Lower bounds from spin-reflection positivity for an acyclic C₁₂H₁₄ non-Kekulé diradical in the Pariser–Parr–Pople model

The molecule is C₁₂H₁₄, with the SMILES [CH2]C(=C)C=C(C=C)C(=C)C([CH2])=C. Its 12 carbons, numbered in that order, have one π orbital each, and the 11 bonds are 1–2–3, 4–5–6–7, 8–9, 10–11, 2–4, 5–8, 8–10 and 10–12. The Hamiltonian is H = −t Σ hᵢⱼ + U Σ nᵢ↑nᵢ↓ + Σ Vᵢⱼ(nᵢ − 1)(nⱼ − 1), where hᵢⱼ = Σσ (c†ᵢσ cⱼσ + h.c.) hops along a bond. Here t = 2.4 eV and U = 11.26 eV. The geometry is idealized as flat, with bonds of 1.4 Å and 120° angles; 1–2–4–5, 2–4–5–8, 4–5–6–7, 4–5–8–9 and 5–8–10–11 are trans. The last sum has each pair of atoms once. At r Å apart, Vᵢⱼ is Ohno's form U/√(1 + (Ur/14.4)²) rounded to 0.01 eV, which at the shortest distances gives 7.59 eV at 1.40 Å, 5.25 eV at 2.425 Å and 4.68 eV at 2.80 Å.

E(M) is the lowest energy of this finite lattice model with 12 π electrons and Sᶻ = M, that is, with total spin at least M. We certify these energies and the spin gap.

Bounds are rounded outwards (lower ones down, upper ones up), unless marked ≈. Differences and percentages come from the printed numbers, and errors marked < are rounded up.

Atoms 1, 3, 4, 6, 8, 11 and 12 form one sublattice, against five in the other, and we start from half the difference, M = 1. Exchange particles and holes for the down spins, with a sign on one sublattice. A state becomes a 792×792 matrix W, indexed by the occupations a of seven up electrons and b of seven down holes. H acts as L(W) = TW + WT + D∘W, where T is the spinless hopping, ∘ multiplies entries, and D(a, b) = ½Σᵢⱼ Vᵢⱼ(aᵢ − bᵢ)(aⱼ − bⱼ) with Vᵢᵢ = 11.26 eV. Moving one electron from atom 1 to 2 costs D = 11.26 − 7.59 = 3.67 eV. The matrix V has no eigenvalue below 1.73 eV, so the cross term −a·Vb is minus a Gram matrix.

Replacing a Hermitian W by |W| can't raise that term and changes no other, so some lowest state has W₀ ⪰ 0 (Lieb). If W ≻ 0 and L(W) ⪰ eW, then E(1) tr(W₀W) = tr(W₀L(W)) ≥ e tr(W₀W). This matrix form of Barta's bound needs only 792×792 factorizations for 627,264 amplitudes. The Hückel levels are ±5.338, ±4.266, ±3.394, ±2.028, ±1.016 and 0 (twice) eV. W = 1 has L(W) = 2T, so the lowest seven give e ≈ 2×(−16.042) = −32.084 eV. The best determinant found gives −21.27925 eV and a converged Lanczos vector −22.70520 eV. Errors below are measured from the latter, as shares of the correlation energy between the two, 1.42595 eV.

The matrix exp(−βT) is a projected spin-density-wave state, and multiplying its entries by exp(−gD), a Jastrow factor, keeps it positive (β and g are in 1/eV). With tr W² = 1 and δ = 10⁻⁷ added to the diagonal, the largest e and the Rayleigh quotient bracket E(1) (a dash is below −100):

β | g = 0 | g = 0.02 | g = 0.05 | g = 0.07 | g = 0.1
0.3 | [−32.3, −20.1] | [−25.2, −19.8] | [−24.6, −19.3] | [−24.9, −18.8] | [−25.5, −17.9]
0.5 | [–, −21.1] | [−69, −21.4] | [−26.1, −21.5] | [−23.8, −21.3] | [−24.3, −20.9]
0.7 | [–, −21.0] | [–, −21.5] | [−39, −21.95] | [−26.0, −22.03] | [−24.3, −21.88]
1.5 | [–, −20.5] | [–, −21.2] | [−66, −22.01] | [−47, −22.30] | [−36, −22.44]
3 | [–, −20.3] | [–, −21.1] | [−91, −21.92] | [−92, −22.25] | [−98, −22.45]
10 | [–, −20.2] | [–, −21.0] | [–, −21.89] | [–, −22.22] | [–, −22.43]

The best lower bound here, at β = 0.5 and g = 0.07, errs by 77%, and the best upper bound, at β = 3 and g = 0.1, by 18%. The latter state's own lower bound is worse than that of W = 1. Lanczos vectors grown from W = 1 needn't be positive, so δ is tuned for their lower bounds.

steps | least eigenvalue of W | δ | E(1) ≥ | error | E(1) ≤ | error
4 | −0.03 | 0.1 | −27.22 | 317% | −18.255 | 312%
8 | −0.01 | 0.1 | −24.27 | 110% | −21.874 | 58%
12 | −0.02 | 0.3 | −27.39 | 329% | −22.496 | 15%
16 | −0.01 | 0.3 | −28.36 | 397% | −22.678 | 1.9%
24 | −3×10⁻⁴ | 0.003 | −24.87 | 152% | −22.70468 | 0.036%
32 | −3×10⁻⁵ | 10⁻⁴ | −23.16 | 32% | −22.70520 | <0.0008%

After 118 Lanczos steps, W's eigenvalues begin 0.896, 0.243, 0.182, 0.167 and 0.147, and 16 of the 792 are below 10⁻⁷. With δ = 10⁻⁹ it proves −22.70521 ≤ E(1) ≤ −22.70520 eV, in 6.2 s. Other sectors go the same way.

M | size of W | free electrons | E(M) ≥ | E(M) ≤ | E(M) − E(M − 1)
0 | 924 | −32.084 | −22.7053 | −22.7052 | –
1 | 792 | −32.084 | −22.7053 | −22.7052 | [−0.0001, 0.0001]
2 | 495 | −30.052 | −21.2770 | −21.2769 | [1.4282, 1.4284]
3 | 220 | −25.996 | −18.4452 | −18.4451 | [2.8317, 2.8319]
4 | 66 | −19.208 | −13.4126 | −13.4125 | [5.0325, 5.0327]
5 | 12 | −10.676 | −7.3020 | −7.3019 | [6.1105, 6.1107]
6 | 1 | 0.000 | 0.0000 | 0.0000 | [7.3019, 7.3020]

So E(1) belongs to a triplet, no state lies more than 0.0001 eV below it, and the lowest state of higher spin is 1.4282 to 1.4284 eV above it, against 2.032 eV for free electrons.